Nucleation of superconductivity at a surface in a reversing magnetic field

The linearized Ginzburg–Landau operator H = −∂²/∂x² + (−i∂/∂y − A(x))² acts in the continuum half-plane, with ∂ψ/∂x = 0 at x = 0. The field B = A′ is −1 for 0 < x < 1, 0 for 1 < x < 2 and 1 for x > 2, and A(0) = 0. Enclose E, the bottom of the spectrum.

Bounds are rounded outwards (lower ones down, upper ones up), and the least values of G and the parabolas' minima are rounded down. Gaps come from the printed numbers.

Here A = −x, −1 and x − 3 in turn. For ψ = e^(iky)f(x), the potential for f is (A − k)², with lowest level E(k).

From above, take f = 16 − x² on 0 < x < 4, and 0 elsewhere.
x | ∫f² | ∫f′² | ∫Af² | ∫A²f²
0 to 1 | 3683/15 | 4/3 | −721/6 | 8303/105
1 to 2 | 2813/15 | 28/3 | −2813/15 | 2813/15
2 to 4 | 1696/15 | 224/3 | −256/5 | 4384/105
The best k is ⟨A⟩ ≈ −0.65717, with energy 0.15625 + 0.56463 − 0.43187, so E ≤ 0.290.

At k = −0.7, for any continuous F, expanding ∫(f′ + Ff)² ≥ 0 bounds E(k) by the least of G = F′ − F² + (A + 0.7)².
x | F | G | least
0 to 0.25 | 0 | 0.49 − 1.4x + x² | 0.202
0.25 to 0.5 | −0.04 + 0.16x | 0.6484 − 1.3872x + 0.9744x² | 0.198
0.5 to 0.75 | −0.06 + 0.2x | 0.6864 − 1.376x + 0.96x² | 0.193
0.75 to 1 | −0.06 + 0.2x | 0.6864 − 1.376x + 0.96x² | 0.194
1 to 1.25 | 0.02 + 0.12x | 0.2096 − 0.0048x − 0.0144x² | 0.181
1.25 to 1.5 | −0.03 + 0.16x | 0.2491 + 0.0096x − 0.0256x² | 0.205
1.5 to 1.75 | −0.03 + 0.16x | 0.2491 + 0.0096x − 0.0256x² | 0.187
1.75 to 2 | −0.1 + 0.2x | 0.28 + 0.04x − 0.04x² | 0.200
2 to 2.25 | −0.42 + 0.36x | 5.4736 − 4.2976x + 0.8704x² | 0.210
2.25 to 2.5 | −0.51 + 0.4x | 5.4299 − 4.192x + 0.84x² | 0.199
2.5 to 2.75 | −0.51 + 0.4x | 5.4299 − 4.192x + 0.84x² | 0.199
2.75 to 3 | −0.4 + 0.36x | 5.49 − 4.312x + 0.8704x² | 0.214
above 3 | −2.32 + x | 0.9076 + 0.04x | 1.027
The boundary term has the right sign, as F(0) = 0 ≥ 0, so E(−0.7) ≥ 0.181, against an uncertified estimate of 0.265.

Outside −3.5 ≤ k ≤ 2.5, |A − k| ≥ 2.5 for 0 ≤ x ≤ 2. Any zero of A − k then has 2.5 magnetic lengths of uniform field on each side. Cut out with Neumann ends, that oscillator starts above 0.98|B|, and the potential is higher everywhere else, so E(k) ≥ 0.98. In between, E(k) − k² is a minimum of functions linear in k, so it's concave and lies above its chords. Fine step potentials bound E(k) at each node:
k | E(k) ≥ | parabola below E back to the last node (rounded) | its minimum
−3.5 | 7.578 | – | –
−0.8 | 0.280 | k² + 1.5970k + 0.9176 | 0.280 at −0.8
−0.6 | 0.267 | k² + 1.3350k + 0.7080 | 0.262 at −0.67
0 | 0.611 | k² + 1.1733k + 0.6110 | 0.266 at −0.59
1.2 | 0.998 | k² − 0.8775k + 0.6110 | 0.418 at 0.44
2.5 | 0.999 | k² − 3.699231k + 3.997077 | 0.575 at 1.85
The weakest stretch, −0.8 to −0.6, gives E ≥ 0.262.

Finite elements at k = −0.662 give E ≤ 0.264146. Adding nodes where the bound is weakest, with each E(k) bounded to five places:
nodes | weakest k | lower | gap/max abs(B) | seconds
2 | 0.05 | −5.1 | 5.4 | 0.5
4 | −0.75 | 0.04 | 0.22 | 0.8
7 | −0.66 | 0.26403 | 1.2e-4 | 1
8 | −0.66 | 0.264113 | 3.3e-5 | 1
With 8 nodes, the parabolas stay above the unrounded upper bound outside [−0.67, −0.6], so any minimizing k lies there.

At k = −0.662, ⟨x⟩ ≈ 1.21, ⟨(A − k)²⟩ ≈ 0.134 and E″ ≈ 1.7, and the regions hold 0.46726, 0.34687 and 0.18587 of the state (uncertified). The band dips at least 0.735 below the bulk Landau level 1.